Certified correlations of the spin-½ XXZ sawtooth chain

Each cell n ∈ ℤ has spins aₙ and bₙ of length ½ (ħ = 1), and

H = Σₙ [aˣₙbˣₙ + aʸₙbʸₙ + bˣₙaˣₙ₊₁ + bʸₙaʸₙ₊₁ + 3 (aᶻₙbᶻₙ + bᶻₙaᶻₙ₊₁ + aᶻₙaᶻₙ₊₁) + aˣₙaˣₙ₊₁ + aʸₙaʸₙ₊₁].

Bound the mean of O = bˣₙaˣₙ₊₁ + bʸₙaʸₙ₊₁, averaged over n, in every ground state, and then other correlations.

Bounds are rounded outwards (lower ones down, upper ones up). Widths come from the printed bounds.

The spectrum of O runs from −0.5 to 0.5. A matrix-product state of bond dimension χ = 2 has energy at most U = −1.249999 per cell. A ground state of H is a trial state for H + tΣₙO, so if that operator's energy is at least L(t), then t⟨O⟩ ≥ L(t) − U.

For t = −0.25, that operator is the sum of the translates of

K = 0.6 (aˣ₁bˣ₁ + aʸ₁bʸ₁) + 0.4 (aˣ₂bˣ₂ + aʸ₂bʸ₂) + 0.65 (bˣ₁aˣ₂ + bʸ₁aʸ₂) + 0.1 (bˣ₂aˣ₃ + bʸ₂aʸ₃) + 0.45 aᶻ₁bᶻ₁ + 2.55 aᶻ₂bᶻ₂ + 0.95 bᶻ₁aᶻ₂ + 2.05 bᶻ₂aᶻ₃ + 0.75 (aˣ₁aˣ₂ + aʸ₁aʸ₂) + 0.25 (aˣ₂aˣ₃ + aʸ₂aʸ₃) + 0.9 aᶻ₁aᶻ₂ + 2.1 aᶻ₂aᶻ₃.

The sectors of K begin at −1.261 for total Sᶻ = ±½, −1.130 for ±3/2 and 2.25 for ±5/2. So ⟨O⟩ ≤ (−1.261 + 1.249999)/(−0.25) ≤ 0.045.

Averaged over translations, any state's density matrix on the consecutive sites a₁, b₁, a₂, b₂, a₃, b₃, a₄, b₄ (written a₁…b₄) has equal marginals on its first and last six spins. Minimizing the energy over all such matrices, at round values of t picked with hindsight from the optimization below, gives:

t | L(t) | ⟨O⟩
−0.01 | −1.25009 | ≤ 0.010
−0.005 | −1.25005 | ≤ 0.011
−0.002 | −1.250017 | ≤ 0.009
10 | −6.251 | ≥ −0.501
20 | −11.251 | ≥ −0.501
50 | −26.251 | ≥ −0.501

With t optimized for each side (in places only coarsely), and shown rounded, the interval closes as follows. Each row rests on separate certificates, which are not printed. At infinite t, H drops out, which leaves a bound on O alone, such as an end of its spectrum. Widths are fractions of the operator's spectral range.

best cluster tried of each length, by L(0) | L(0) | best t found (lower, upper) | ⟨O⟩ | width | time
a₁b₁a₂ | −1.250001 | ∞, −0.0052 | −0.5 to 0.168 | 67% | 0.05 s
a₁…b₂ | −1.250001 | ∞, −0.0052 | −0.5 to 0.168 | 67% | 0.07 s
a₁…a₃ | −1.250001 | ∞, −0.0055 | −0.5 to 0.034 | 53% | 0.1 s
a₁…b₃ | −1.250001 | ∞, −0.0070 | −0.5 to 0.034 | 53% | 0.2 s
a₁…a₄ | −1.250001 | ∞, −0.0043 | −0.5 to 0.009 | 51% | 0.3 s
a₁…b₄ | −1.250001 | ∞, −0.0043 | −0.5 to 0.009 | 51% | 2 s

Without any U, a₁…b₄ allows −0.5 to 0.5; with U = −0.812 (χ = 1), −0.5 to 0.363.

The same method bounds other means. The last two columns, from the density matrix that gives L(0) and from the trial state, are uncertified.

operator | spectral range | proved on a₁…b₄ | width | at L(0) | trial state
aˣₙbˣₙ + aʸₙbʸₙ | 1 | −0.5 to 0.009 | 51% | −0.134 | −0.500
bˣₙaˣₙ₊₁ + bʸₙaʸₙ₊₁ | 1 | −0.5 to 0.009 | 51% | −0.337 | 0.000
aᶻₙbᶻₙ | 0.5 | −0.25 to 0.005 | 51% | −0.067 | −0.250
bᶻₙaᶻₙ₊₁ | 0.5 | −0.25 to 0.005 | 51% | −0.168 | 0.000

The signs of ⟨aˣₙbˣₙ + aʸₙbʸₙ⟩, ⟨bˣₙaˣₙ₊₁ + bʸₙaʸₙ₊₁⟩, ⟨aᶻₙbᶻₙ⟩ and ⟨bᶻₙaᶻₙ₊₁⟩ stay open.